Sturmian bounds for LiHeH₂⁶⁺ as an uneven chain

Nuclei 1–4, of charges 3, 2, 1, 1, are fixed on the z axis at 0, 0.6, 1.8 and 3. An electron in ℝ³, at distances r₁, …, r₄ from them, has H = −½Δ − 3/r₁ − 2/r₂ − 1/r₃ − 1/r₄ in atomic units. We enclose its ground energy E.

Bounds are rounded outwards (lower ones down, upper ones up), and the ratios Mv/v up for E's lower bound and down for its upper one. Gaps and percentages of −E come from the printed bounds.

The point group is C∞v, and no two sites are equivalent. The table gives the distances Rᵢⱼ, the potential of the other charges Zⱼ, and ⟨H⟩ (rounded up) in each nucleus's own 1s orbital. Distances, overlaps and matrices are shown rounded, but used unrounded.
site | to 1 | to 2 | to 3 | to 4 | Σ Zⱼ/Rᵢⱼ | 1s energy
1 | 0 | 0.6 | 1.8 | 3 | 4.22 | −8.46
2 | 0.6 | 0 | 1.2 | 2.4 | 6.25 | −7.22
3 | 1.8 | 1.2 | 0 | 1.2 | 4.17 | −4.04
4 | 3 | 2.4 | 1.2 | 0 | 2.67 | −2.96
Site 1 gives E ≤ −8.46, and merging all 7 units of charge gives E ≥ −24.5.

In the inner product of −½Δ + k²/2, k/rᵢ = Σₙ Pᵢₙ/n, where Pᵢₙ projects on the n² Sturmians of shell n about site i (hydrogen orbitals, all with exponent k). So H ≥ −k²/2 exactly when K = Σ ZᵢPᵢₙ/n is at most k (Birman–Schwinger). Past shell N, replacing 1/n by 1/(N+1) raises K and gives a lower bound on E, while replacing it by 0 gives an upper bound. As Σₙ Pᵢₙ = 1, either leaves a finite matrix.

For N = 1, K ≤ 3.5 + ½Σ ZᵢPᵢ₁, and that sum's nonzero eigenvalues are those of Mᵢⱼ = S(Rᵢⱼ)Zⱼ, with the overlap S(R) = (1+kR)e^(−kR). For a positive v, the top one lies between the least and greatest (Mv)ᵢ/vᵢ (Collatz–Wielandt). At k = 5.2, S(0.6) = 0.182, S(1.2) = 0.014, S(1.8) = 0.00089 and the rest are under 0.0005. Here are M and a v:
M | 1 | 2 | 3 | 4 | v | Mv/v
1 | 3 | 0.364 | 0.001 | <0.001 | 1 | 3.365
2 | 0.546 | 2 | 0.014 | <0.001 | 1 | 2.560
3 | 0.003 | 0.028 | 1 | 0.014 | 1 | 1.046
4 | <0.001 | <0.001 | 0.014 | 1 | 1 | 1.015
So K ≤ 3.5 + 3.365/2 ≤ 5.2, and E ≥ −13.52.
For the upper bound, K ≥ Σ ZᵢPᵢ₁. At k = 3.5, S(0.6) = 0.380, S(1.2) = 0.078, S(1.8) = 0.013, S(2.4) = 0.0021 and the rest are under 0.0005. Here are M and a v:
M | 1 | 2 | 3 | 4 | v | Mv/v
1 | 3 | 0.759 | 0.013 | <0.001 | 3 | 3.506
2 | 1.139 | 2 | 0.078 | 0.002 | 2 | 3.708
3 | 0.040 | 0.156 | 1 | 0.078 | 0 | –
4 | 0.001 | 0.004 | 0.078 | 1 | 0 | –
So K reaches 3.506 ≥ 3.5, and E ≤ −6.125.

More shells, with k tuned, give these bounds in interval arithmetic. Only functions invariant under C∞v are needed, as the ground state is positive.
N | functions | tail 7/(N+1) | lower | upper | gap/(−E) | time
1 | 4 | 7/2 | −13.0 | −6.2 | 75% | 20 ms
2 | 12 | 7/3 | −10.7 | −7.6 | 34% | 10 ms
3 | 24 | 7/4 | −9.91 | −8.03 | 21% | 20 ms
4 | 40 | 7/5 | −9.53 | −8.29 | 14% | 20 ms
6 | 84 | 1 | −9.22 | −8.61 | 6.8% | 30 ms
8 | 144 | 7/9 | −9.12 | −8.83 | 3.2% | 50 ms
12 | 312 | 7/13 | −9.052 | −8.963 | 0.99% | 0.1 s
16 | 544 | 7/17 | −9.036 | −8.996 | 0.44% | 0.3 s
20 | 840 | 1/3 | −9.030 | −9.007 | 0.26% | 0.8 s
From N = 12 to 20 the gap falls like N^−2.6. The upper bound passes site 1's −8.46 by N = 6. An uncertified Ritz calculation in 226 Gaussians gives −9.021.

A cut only misprices the weight beyond it. Here, uncertified, are the N = 20 trial state's weights ⟨Pᵢₙ⟩ in percent, the Gaussians' ⟨1/rᵢ⟩ = −∂E/∂Zᵢ, and the same derivative of the N = 2 lower bound.
site | n=1 | 2 | 3 | 4 | 5 | 6 | 7 | 8 | 9 | 10 | n>10 | ⟨1/rᵢ⟩ | at N=2
1 | 78.3 | 16.7 | 3.2 | 0.8 | 0.3 | 0.2 | 0.1 | 0.1 | 0.1 | <0.1 | 0.2 | 2.92 | 3.70
2 | 41.3 | 35.6 | 12.7 | 3.8 | 1.9 | 1.2 | 0.7 | 0.5 | 0.4 | 0.3 | 1.6 | 2.15 | 2.30
3 | 0.1 | 1.4 | 8.2 | 21.6 | 24.8 | 14.0 | 8.0 | 5.3 | 3.4 | 2.4 | 10.8 | 0.636 | 1.33
4 | <0.1 | <0.1 | <0.1 | 0.4 | 2.3 | 8.2 | 16.4 | 17.7 | 11.8 | 8.5 | 34.7 | 0.359 | 1.32
So ⟨−½Δ⟩ ≈ −9.021 + 3×2.92 + 2×2.15 + 0.636 + 0.359 ≈ 5.0. Cutting only some sites from 20 shells to 2 drops the lower bound from −9.030 to −9.808 for {4} (8.6% of −E), −9.545 for {3} (5.7%), −9.166 for {2} (1.5%) and −9.064 for {1} (0.38%).

Multiplying every length by t, at N = 20, with the nuclear repulsion U ≥ 16.00/t:
t | E | gap/(−E) | E + U at least
0.25 | [−15.4425, −15.4385] | 0.026% | 48.5
0.5 | [−12.0422, −12.0337] | 0.071% | 19.9
0.75 | [−10.224, −10.209] | 0.15% | 11.1
1 | [−9.030, −9.007] | 0.26% | 6.97
1.25 | [−8.182, −8.150] | 0.39% | 4.61
1.5 | [−7.560, −7.516] | 0.59% | 3.10
2 | [−6.747, −6.668] | 1.2% | 1.25
E rises with t (Lieb–Simon), so each row's lower bound holds out to the next, starting from −24.5 at t = 0. That keeps E + U above Li²⁺'s −4.5 for all t ≤ 2.